Moment hierarchy for the mixed-spin (3/2, 1/2) Heisenberg model on the triangle-decorated square lattice, J = (1, 0.4)

Spins 3/2 (A sites) and 1/2 (B sites) sit on the infinite square lattice with an extra site joined to both ends of every bond. Its 2D cell has three sites (A, B1, B2), and A(1,0) is A shifted by (1,0) cells. Each cell's six bonds form two symmetry classes:
class 1, J₁ = 1: A–A(1,0), A–A(0,1) (original bonds, making a connected net)
class 2, J₂ = 0.4: A–B1, A–B1(0,1), A–B2, A–B2(1,0) (making a connected net)
H = Σ J Sᵢ·Sⱼ counts each bond once, with ħ = 1. Bound the ground-state energy per site, e.

Bounds and proved ranges are rounded outwards (lower ends down, upper ends up), and a tiny safety margin can shift even round values. Gaps and percentages come from the printed numbers.

Let c₁, c₂ be the means of ⟨S·S⟩ over each class. Then e = (2/3)c₁ + (8/15)c₂. Squares give a first bound. Their four-spin terms cancel by S×S = iS, and an unbonded pair is given its extreme S·S.
Let S be A's spin, and L₁ the sum over A(1,0), A(−1,0), A(0,1), A(0,−1) and L₂ the sum over B1, B1(0,1), B2, B2(1,0). For U = −7.6 S − 1.5 L₁ − 0.8 L₂ + iS×(L₁ + 0.5 L₂) and V = 11.4 + S·(L₁ + 0.5 L₂),
  0 ≤ U†·U + V² = 346.56 + 56.8 S·L₁ + 30.11 S·L₂ + 6L₁² + 6.15 L₁·L₂ + 1.5775 L₂².
On average S·L₁ = 4c₁, S·L₂ = 4c₂, L₁² ≤ 42, L₁·L₂ ≤ 9 + 4c₂ and L₂² ≤ 6, so 227.2 c₁ + 145.04 c₂ ≥ −663.375.
Let S be B1's spin, and L₂ the sum over A, A(0,−1). For U = −2.1 S − 0.5 L₂ + iS×L₂ and V = 1.1 + S·L₂,
  0 ≤ U†·U + V² = 4.5175 + 6.5 S·L₂ + L₂².
On average S·L₂ = 2c₂ and L₂² = 7.5 + 2c₁, so 2c₁ + 13c₂ ≥ −12.0175.
Multiplying by 0.002853 and 0.009191 and adding gives e ≥ −2.00307 + R, with the remainder R = 0.00009 c₁ + 0.00006 c₂ (rounded away from zero). Since c₁ ≥ −15/4 and c₂ ≥ −5/4, R ≥ −0.00042. So e ≥ −2.0035.

Any state bounds e from above. These repeat a unit along the given cell vectors, perhaps with commuting or disjoint gates on top, so that interval arithmetic can evaluate them on the infinite lattice.
optimized unit | repeated by | e ≤
six unentangled spins | (1,1) (1,−1) | −1.5133
six spins with 12 commuting gates exp(−iθSᶻSᶻ), one a bond, in local axes | (1,1) (1,−1) | −1.6479
one 10-site and eight 1-site clusters | (2,0) (1,−3) | −1.5995
one 10-site and eight 1-site clusters joined by three 2-site gates | (2,0) (1,−3) | −1.6383

The matrix ⟨P†Q⟩ over any list of operators is positive semidefinite in every state. A ground state averaged over symmetries keeps its energy, so entries can be equated under translations and 8 point operations, and many vanish or coincide by spin symmetries and time reversal. Optimizing over the remaining entries, or moments, is a semidefinite program, whose dual certificate is verified in interval arithmetic. Lists are centred on A and B1, with 1 included, and reach is the sum of an operator's sites' distances from the centre, in bonds. For example, with A, A(1,0), B1 as sites 0 to 2, the matrix's real part, summed over components, includes
P \ Q | S₀ | S₁ | S₂ | iS₀×S₁ | iS₀×S₂
S₀ | 15/4 | c₁ | c₂ | −c₁ | −c₂
S₁ | c₁ | 15/4 | ⟨S₁·S₂⟩ | c₁ | 0
S₂ | c₂ | ⟨S₁·S₂⟩ | 3/4 | 0 | c₂
iS₀×S₁ | −c₁ | c₁ | 0 | 225/16 − c₁ − ⟨(S₀·S₁)²⟩ | (15/4)⟨S₁·S₂⟩ − Re⟨(S₀·S₁)(S₀·S₂)⟩
iS₀×S₂ | −c₂ | 0 | c₂ | (15/4)⟨S₁·S₂⟩ − Re⟨(S₀·S₁)(S₀·S₂)⟩ | 15/8 − (1/2)c₂

rung | operators added (how many at each centre) | moments | e ≥ | relative gap to −1.6479 | uncertified c₁, c₂ | seconds
1 | Sᵢ to reach 1 (9+3) | 8 | −2.5401 | 54% | −3.69, −0.15 | <0.1
2 | Sᵢ to reach 3 (61+41) | 64 | −2.5401 | 54% | −3.69, −0.15 | <0.1
3 | Sᵢ·Sⱼ on bonds to reach 4 (48+23) | 140 | −2.5401 | 54% | −3.69, −0.15 | <0.1
4 | Sᵢ×Sⱼ on bonds to reach 4 (48+23) | 275 | −1.7493 | 6.2% | −2.50, −0.15 | 0.2
5 | rank-2 SᵢSⱼ on bonds to reach 4 (48+23) | 275 | −1.7493 | 6.2% | −2.50, −0.15 | 0.2
6 | products of spins two steps apart to reach 2 (132+36) | 865 | −1.7307 | 5.0% | −2.48, −0.14 | 0.9
7 | three-spin products to reach 2 (112+4) | 1195 | −1.7235 | 4.6% | −2.49, −0.12 | 2
8 | Sᵢ to reach 5 (161+129); Sᵢ×Sⱼ on bonds to reach 8 (192+143); products of spins two steps apart to reach 3 (228+72) | 4461 | −1.7091 | 3.7% | −2.47, −0.12 | 50
Rank 2 is the symmetric traceless part of the tensor product, and pairs two steps apart get all three products. Three-spin products live on connected triples, as Sᵢ(Sⱼ·Sₖ) and Sᵢ·(Sⱼ×Sₖ). The levels of a three-arm star require 2c₁ + c₂ ≥ −6.75, but rungs 1, 2 and 3 have −7.53, −7.53 and −7.53. Rung 4 has −5.15.

Starting from rung 7's −1.7235, each group of operators is either dropped or extended by one shell, and the extensions' gains were used to choose rung 8:
operators | e ≥ if dropped | next reach (how many) | moments | e ≥ if extended
Sᵢ | −1.7816 | 4 (105+79) | 1694 | −1.7167
Sᵢ·Sⱼ on bonds | −1.7331 | 5 (88+55) | 1405 | −1.7233
Sᵢ×Sⱼ on bonds | −1.7652 | 5 (88+55) | 1611 | −1.7163
rank-2 SᵢSⱼ on bonds | −1.7235 | 5 (88+55) | 1821 | −1.7235
products of spins two steps apart | −1.7361 | 3 (228+72) | 1768 | −1.7230
three-spin products | −1.7307 | 3 (208+52) | 1952 | −1.7212
Dropping Sᵢ costs most, 0.0581 or 77% of that rung's gap. Of the extensions that were run, that of Sᵢ×Sⱼ on bonds gains most, 0.0072 or 9.5% of that rung's gap.

Rung 8 raises the −2.0035 worked out above to −1.7091, with a separate certificate that isn't printed. So −1.7091 ≤ e ≤ −1.6479, which is 0.1346 to 0.1958 below the unentangled state's −1.5133. Diagonalizing 15 sites with periods (2,−1) (1,2) gives an uncertified −0.8533, which the upper bound rules out for the infinite lattice. Minimizing and maximizing a mean under rung 7 and e ≤ −1.6479 bounds it too.
symmetry-averaged mean | rung 8, uncertified | best trial state | proved range
c₁ | −2.469 | −2.417 | −2.538 to −2.237
c₂ | −0.118 | −0.069 | −0.294 to 0.065
S·S on A–B1(1,0) (2 steps) | 0.098 | not run | −0.188 to 0.258
S·S on A–A(1,1) (2 steps) | 2.033 | not run | ≥ 1.514
S·S on A–B1(1,−1) (3 steps) | −0.106 | not run | −0.597 to 0.344
S·S on A–B1(2,0) (3 steps) | −0.091 | not run | −0.346 to 0.323
S·S on A–B1(2,−1) (4 steps) | 0.102 | not run | not run

At other values of J₂, rung 7 and a state with commuting gates, its repeating unit and angles chosen afresh for each row, give these bounds, beside the rung's uncertified means:
J₂ | e ≥ | e ≤ | relative gap | c₁ | c₂ | S·S on A–B1(1,0)
−0.2 | −1.6995 | −1.6342 | 4.0% | −2.53 | 0.06 | −0.05
0 | −1.6918 | −1.6300 | 3.8% | −2.54 | 0.00 | 0.00
0.2 | −1.6999 | −1.6344 | 4.0% | −2.53 | −0.06 | 0.05
0.6 | −1.7620 | −1.6711 | 5.4% | −2.44 | −0.17 | 0.13
0.8 | −1.8153 | −1.7045 | 6.5% | −2.36 | −0.23 | 0.16
1.2 | −1.9645 | −1.8039 | 8.9% | −2.15 | −0.33 | 0.19